The one-dimensional soft-Coulomb model of [Be–H]⁺

Four electrons on a continuous line repel by w(r) = 1/√(r² + 1), in atomic units. Fixed nuclei of charges 4 and 1 at x = −1.25 and 1.25 attract each with v(x) = −4/√((x + 1.25)² + 1) − 1/√((x − 1.25)² + 1). E is the lowest singlet. Nuclear repulsion is not included.

Bounds, including those on v and orbital energies, are rounded outwards (lower ones down, upper ones up). Gaps come from the printed numbers.

Cutting the line at ±11 with Neumann conditions can only lower E, and v ≥ −0.490 outside. With one, two, three or four electrons out there, their repulsion dropped and the rest bounded as below, the energy is at least −7.837 − 0.490 = −8.327, −6.419 − 2 × 0.490 = −7.399, −3.607 − 3 × 0.490 = −5.077 or −4 × 0.490 = −1.960. So a lower bound for |x| < 11 holds on the whole line, up to −8.327.

At the nuclei, v(−1.25) = −4 − 1/√7.25 = −4.371 and v(1.25) = −4/√7.25 − 1 = −2.486. Inside the cuts, orbitals 1 to 4 have energies of at least −3.607, −2.502, −1.898, −1.393. Dropping w gives E ≥ −2 × 3.607 − 2 × 2.502 = −12.218.

A preliminary trial state gives E ≤ −8.69. Bazley's inequality w ≥ P[P(w + c)⁻¹P]⁻¹P − c holds for any projection P and shift c > 0. If P keeps the orbital products with energy under the cutoff −8.69 + 6c, all others stay at or above −8.69, and a finite matrix gives the bound. Projected singly, the pairs in the orbitals (1,1,2,2), even or odd under exchange, would trade means for harmonic means:
pair | number | ⟨w⟩ | 1/⟨1/(w + 0.1)⟩ − 0.1
(1,1) even | 1 | 0.809 | 0.768
(1,2) odd | 3 | 0.630 − 0.085 ≈ 0.545 | 0.503
(1,2) even | 1 | 0.630 + 0.085 ≈ 0.715 | 0.647
(2,2) even | 1 | 0.617 | 0.520
First order is about −12.218 + 0.809 + 3 × 0.545 + 0.715 + 0.617 ≈ −8.442. The cutoff −8.09 keeps 105 singlets and gives −8.708. The best trial state's main configurations in the first eight orbitals have these uncertified weights.
orbitals | energy | in that matrix's lowest state | in the best trial state
(1,1,2,2) | −2 × 3.607 − 2 × 2.502 = −12.218 | 0.7361 | 0.7310
(1,1,2,4) | −2 × 3.607 − 2.502 − 1.393 = −11.109 | 0.1498 | 0.1520
(1,1,2,3) | −2 × 3.607 − 2.502 − 1.898 = −11.614 | 0.0679 | 0.0686
(1,2,2,3) | −3.607 − 2 × 2.502 − 1.898 = −10.509 | 0.0211 | 0.0220
(1,1,3,3) | −2 × 3.607 − 2 × 1.898 = −11.010 | 0.0154 | 0.0153
(1,1,3,4) | −2 × 3.607 − 1.898 − 1.393 = −10.505 | 0.0025 | 0.0026
(1,1,4,4) | −2 × 3.607 − 2 × 1.393 = −10.000 | 0.0019 | 0.0021
all others | – | 0.0053 | 0.0064

Rayleigh–Ritz with walls at ±11 gives upper bounds, and gaps are relative to w's effect, 3.52.
c | cutoff | Neumann states | lower | upper | gap | time
0.1 | −8.09 | 105 | −8.708 | −8.691 | 0.48% | 0.15 s
0.3 | −6.89 | 286 | −8.6991 | −8.6931 | 0.17% | 0.26 s
0.7 | −4.49 | 1416 | −8.6951 | −8.6937 | 0.040% | 2.2 s
So −8.6951 ≤ E ≤ −8.6937. Removing electrons in turn (the least spin is lowest, by Lieb–Mattis) leaves [Be–H]²⁺ in [−7.83528, −7.83447], costing 0.85842 to 0.86063, then [Be–H]³⁺ in [−6.41803, −6.41802], costing 1.41644 to 1.41726, then [Be–H]⁴⁺ in [−3.60624, −3.60622], costing 2.81178 to 2.81181.

Moving the two nuclei gives:
distance | nuclear repulsion | that plus E
1.5 | 4w(1.5) = 2.2188 | [−6.9836, −6.9804]
2 | 4w(2) = 1.7889 | [−7.1551, −7.1523]
2.5 | 4w(2.5) = 1.48556 | [−7.2096, −7.2081]
3 | 4w(3) = 1.2649 | [−7.2143, −7.2084]
4 | 4w(4) = 0.9701 | [−7.1736, −7.1675]
So along this path the total has a local minimum between 2 and 4.